Ising model on the two-layer bcc(110) film, with J₁, J₁′, J₂, W and h

The infinite two-layer bcc(110) film consists of the integer points (x, y, z) with z = 0 or 1 and x + y + z even, with metric R² = x² + 2y² + 2z². Each site has a spin σ = ±1, and H = Σ J σᵢσⱼ + Σ W σᵢσⱼσₖ − Σ h σᵢ, counting each pair once, with couplings labelled by symmetry class. W acts on every image of the triangle (0,0,0), (2,0,0), (1,1,0) (2 per site).

class | R² | example | pairs per site
1 | 3 | (0,0,0) to (1,1,0), Δz = 0 | 2
1′ | 3 | (0,0,0) to (1,0,1), Δz = ±1 | 1
2 | 4 | (0,0,0) to (0,1,1), Δz = ±1 | 1

Bound the ground-state energy per site, E₀, for (J₁, J₁′, J₂, W, h) = (3, 1, 2, 1, 17), (4, 3, 3, 1, 28) and (4, 1, 1, −1, 15).

With spatial averages M = ⟨σ⟩, C = ⟨σᵢσⱼ⟩ and T = ⟨σᵢσⱼσₖ⟩, the energy per site is E = 2J₁C₁ + J₁′C₁′ + J₂C₂ + 2WT − hM. An inequality that holds in every state of a small cluster can be averaged over all the cluster's symmetry images. That makes it a linear constraint on these moments in any configuration, periodic or not. Below, a, b, c, … are the values on a cluster's sites, in order, and brackets give the classes of their pairs. Each step adds a constraint that the last optimum violates, and minimizes E again. The steps were picked from a wider search, with the final certificate known.

For (3, 1, 2, 1, 17), E = −17M + 6C₁ + C₁′ + 2C₂ + 2T. Term by term, E ≥ −28 at the moments (M, C₁, C₁′, C₂, T) = (1, −1, −1, −1, −1).
On the pair a (0,0,0), b (1,1,0) [in class 1], L₁ = ⟨(1−a)(1−b)⟩ = 1 − 2M + C₁ ≥ 0. It was −2 at the last optimum; now linear programming gives E ≥ −16 at (1, 1, −1, −1, −1).
On (0,0,0), (0,1,1) [in class 2], L₂ = ⟨(1−a)(1−b)⟩ = 1 − 2M + C₂ ≥ 0. It was −2; now E ≥ −12 at (1, 1, −1, 1, −1).
On (0,0,0), (1,0,1) [in class 1′], L₃ = ⟨(1−a)(1−b)⟩ = 1 − 2M + C₁′ ≥ 0. It was −2; now E ≥ −11 at (0, −1, −1, −1, −1).
On the triangle a (0,0,0), b (1,1,0), c (1,0,1) [ab in class 1; ac in 1′; bc in 2], ⟨(a+b+c)²⟩ = 3 + 2C₁ + 2C₁′ + 2C₂ ≥ 1, as the sum is odd, so L₄ = 1 + C₁ + C₁′ + C₂ ≥ 0. It was −2; now E ≥ −32/3 at (1/3, −1/3, −1/3, −1/3, −1).
On the tetrahedron a (0,0,0), b (1,1,0), c (1,0,1), d (0,1,1) [ab, cd in 1; ac, bd in 1′; ad, bc in 2], ⟨(a+b+c+d−1)²⟩ = 5 − 8M + 4C₁ + 4C₁′ + 4C₂ ≥ 1, so L₅ = 1 − 2M + C₁ + C₁′ + C₂ ≥ 0. It was −2/3; now E ≥ −21/2 at (1/2, 0, 0, 0, −1).
On (0,0,0), (2,0,0), (1,1,0), add these lines, whose means follow the arrows:
  −(a + b) → −2M
  −(ac + bc) → −2C₁
  2abc → 2T
Over 2³ states the least sum is −2, so L₆ = 1 − M − C₁ + T ≥ 0. It was −1/2; now E ≥ −10 at (1/3, −1/3, 1/3, −1/3, −1).
The certificate is E + 10 = 6L₁ + L₂ + L₅ + L₆ + (1 + T), in which no term is negative. From above, a search of periodic cells suggests σ = −1 only where x − z ≡ 0 mod 3 (6-site cell). Per cell 8 of 12, 2 of 6 and 4 of 6 pairs are antiparallel, which matches the optimum, so E₀ = −10.
Relative to the ordering energy (a uniformly random configuration’s energy minus this one’s), 10, the gap went 180%, 60%, 20%, 10%, 6.7%, 5.0%, 0, and dropping one constraint reopens it to 120% (L₁), 6.7% (L₂), 6.7% (L₅) or 5.0% (L₆). For general couplings the multipliers are (2J₁ − J₁′ − 2J₂ + h)/3 on L₁, J₂ − J₁′ on L₂, J₁′ on L₅, (2J₁′ + h − 4J₁ − 2J₂)/3 on L₆ and (4J₁ − 2J₁′ + 2J₂ + 6W − h)/3 on (1 + T). Varying W alone, the proof holds for W ≥ 1/2. Below 1/2 the structure is beaten by σ = −1 only where x + 2y ≡ 0 mod 4 (8-site cell), with moments (1/2, 0, 0, 0, −1/2).

For (4, 3, 3, 1, 28), E = −28M + 8C₁ + 3C₁′ + 3C₂ + 2T. With L₁ to L₆, E ≥ −15 at (1/2, 0, 0, 0, −1/2).
The certificate is E + 15 = (17/2)L₁ + (3/2)L₂ + (3/2)L₃ + (3/2)L₅ + 2L₆. Take σ = −1 only where x + 2y ≡ 0 mod 4 (8-site cell). Per cell 8 of 16, 4 of 8 and 4 of 8 pairs are antiparallel, which matches the optimum, so E₀ = −15.
Relative to the ordering energy, 15, dropping one constraint reopens the gap to 113% (L₁), 20% (L₂), 20% (L₃), 6.7% (L₅) or 6.7% (L₆). The simpler choice of σ = −1 only where x − z ≡ 0 mod 3 (6-site cell) has moments (1/3, −1/3, 1/3, −1/3, −1), so the certificate's nonzero term is L₃ = 2/3, and it lies (3/2)·(2/3) = 1 above the lower bound.

For (4, 1, 1, −1, 15), E = −15M + 8C₁ + C₁′ + C₂ − 2T. With L₁ to L₆, E ≥ −10 at (0, −1, −1, 1, 1).
On the sites of L₆, add:
  −(a + b) → −2M
  ac + bc → 2C₁
  −2abc → −2T
Over 2³ states the least sum is −2, so L₇ = 1 − M + C₁ − T ≥ 0. It was −1; now E ≥ −17/2 at (1/2, 0, 0, 0, 1/2).
The certificate is E + 17/2 = (21/4)L₁ + (1/4)L₂ + (1/4)L₃ + (3/4)L₅ + 2L₇. Take σ = −1 only where 2x + z ≡ 1 mod 4 (4-site cell). Per cell 4 of 8, 2 of 4 and 2 of 4 pairs are antiparallel, which matches the optimum, so E₀ = −17/2.
Relative to the ordering energy, 17/2, the gap went 18%, 0, and dropping one constraint reopens it to 124% (L₁), 5.9% (L₂), 5.9% (L₃), 5.9% (L₅) or 18% (L₇). For general couplings the multipliers are (4J₁ − 2J₁′ − 2J₂ + 6W + h)/4 on L₁, (2J₂ + h − 4J₁ − 2J₁′ − 2W)/4 on L₂, (2J₁′ + h − 4J₁ − 2J₂ − 2W)/4 on L₃, (4J₁ + 2J₁′ + 2J₂ + 2W − h)/4 on L₅ and −2W on L₇. Varying h alone, the proof holds for 14 ≤ h ≤ 18. Below 14 the structure is beaten by σ = −1 only where x ≡ 0 mod 2 (4-site cell), with moments (0, −1, −1, 1, 0). Above 18 it is beaten by σ = +1 everywhere, with moments (1, 1, 1, 1, 1).

The searches whose results were kept took 0.7 s.